Squares of spin sums for a Heisenberg magnet on two tetrahedra that share an edge

Site i has spin sᵢ and spin vector Sᵢ (ħ = 1). Enclose the lowest eigenvalue E₀ of
  (a) H = S₁·S₂ + S₁·S₃ + S₁·S₄ + S₂·S₃ + S₂·S₄ + S₃·S₄ + S₃·S₅ + S₃·S₆ + S₄·S₅ + S₄·S₆ + S₅·S₆, with spin 7/2 on sites 1, 2, 5 and 6; 1 on sites 3 and 4
  (b) H = S₁·S₂ + S₁·S₃ + S₁·S₄ + S₂·S₃ + S₂·S₄ + S₃·S₄ + S₃·S₅ + S₃·S₆ + S₄·S₅ + S₄·S₆ + S₅·S₆, with all spins 7/2

Bounds are rounded outwards (lower ones down, upper ones up). Percentages come from the rounded numbers as printed, and those for product states are rounded up.

(a) Each Sᵢ² is a number, so any diagonal may be added to the matrix of couplings. The diagonal (1, 1, 3, 3, 1, 1) makes it positive semidefinite:
  2H + S₁² + S₂² + 3S₃² + 3S₄² + S₅² + S₆² = (S₁ + S₂ + S₃ + S₄)² + (1/2)(2S₃ + S₅ + S₆)² + (1/2)(2S₄ + S₅ + S₆)².
So E₀ ≥ −[63/4 + 63/4 + 3·2 + 3·2 + 63/4 + 63/4]/2 = −75/2 = −37.5. Not every square can vanish:
  (2S₃ + S₅ + S₆)² ≥ 2. With A = S₃ and B = S₅ + S₆ it equals 2(A + B)² + 2A² − B², which is least when A + B, A and B have the spins 0, 1 and 1.
  (2S₄ + S₅ + S₆)² ≥ 2. With A = S₄ and B = S₅ + S₆ it equals 2(A + B)² + 2A² − B², which is least when the spins are 0, 1 and 1.
This adds [(1/2)·2 + (1/2)·2]/2, and E₀ ≥ −73/2 = −36.5.

For an upper bound, take coherent spins in a plane, with sites 1 to 6 at 0°, 150°, 240°, 270°, 0°, 150°. Each bond gives its coupling times sᵢsⱼ times a cosine. Leaving out any zeros, ⟨H⟩ = (49/4)·(−√3/2) + (7/2)·(−1/2) + (7/2)·(−1/2) + √3/2 + (7/2)·(−1/2) + (7/2)·(−1/2) + (49/4)·(−√3/2) = −7 − 47√3/4 ≤ −27.3515. For classical vectors of lengths sᵢ the same identity gives H ≥ −55/2, so no product state is more than 0.6% deeper.

To do better, take the state with
  the singlets S₁·S₂ = S₅·S₆ = −63/4, S₃·S₄ = −2
A bond between separate factors of the state gives ⟨Sᵢᶻ⟩⟨Sⱼᶻ⟩. This gives ⟨H⟩ = −63/4 − 2 − 63/4 = −67/2 = −33.5.

Hence −36.5 ≤ E₀ ≤ −33.5, a gap of 9.0% of the trial energy's depth below the spectrum's mean (at 0). Numerically (uncertified) E₀ ≈ −34.5000, so the lower bound has 67% of the slack.

(b) The diagonal (1, 1, 3, 3, 1, 1) makes the couplings positive semidefinite:
  2H + S₁² + S₂² + 3S₃² + 3S₄² + S₅² + S₆² = (S₁ + S₂ + S₃ + S₄)² + (1/2)(2S₃ + S₅ + S₆)² + (1/2)(2S₄ + S₅ + S₆)².
So E₀ ≥ −[63/4 + 63/4 + 3·(63/4) + 3·(63/4) + 63/4 + 63/4]/2 = −315/4 = −78.75. Also
  (2S₃ + S₅ + S₆)² ≥ 7. With A = S₃ and B = S₅ + S₆ it equals 2(A + B)² + 2A² − B², which is least when the spins are 5/2, 7/2 and 6.
  (2S₄ + S₅ + S₆)² ≥ 7. With A = S₄ and B = S₅ + S₆ it equals 2(A + B)² + 2A² − B², which is least when the spins are 5/2, 7/2 and 6.
This adds [(1/2)·7 + (1/2)·7]/2, and E₀ ≥ −301/4 = −75.25.

For an upper bound, take coherent spins in a plane, with sites 1 to 6 at 0°, 0°, 180°, 180°, 0°, 0°. Then ⟨H⟩ = 49/4 + (49/4)·(−1) + (49/4)·(−1) + (49/4)·(−1) + (49/4)·(−1) + 49/4 + (49/4)·(−1) + (49/4)·(−1) + (49/4)·(−1) + (49/4)·(−1) + 49/4 = −245/4 = −61.25. For classical vectors the same identity gives H ≥ −245/4, so this is a classical ground state.

To do better, take the state with
  S₃ + S₄ (spin 7) and S₁ + S₂ + S₅ + S₆ (spin 14) coupled to spin 7 up, with scalar product −105 and ⟨S₁ᶻ⟩ = ⟨S₂ᶻ⟩ = ⟨S₅ᶻ⟩ = ⟨S₆ᶻ⟩ = 105/32, ⟨S₃ᶻ⟩ = ⟨S₄ᶻ⟩ = −49/16
In a group of sites at its largest spin p, Sᵢ acts as sᵢ/p times the group's spin, and an inner bond gives sᵢsⱼ. The moments follow from a rule: if spins p and q are coupled to total spin S with Sᶻ = S, the first has the mean z component [S(S+1) + p(p+1) − q(q+1)]/(2S + 2). This gives ⟨H⟩ = 49/4 − 105/8 − 105/8 − 105/8 − 105/8 + 49/4 − 105/8 − 105/8 − 105/8 − 105/8 + 49/4 = −273/4 = −68.25.

Hence −75.25 ≤ E₀ ≤ −68.25, a gap of 10% of the trial energy's depth below the spectrum's mean (at 0).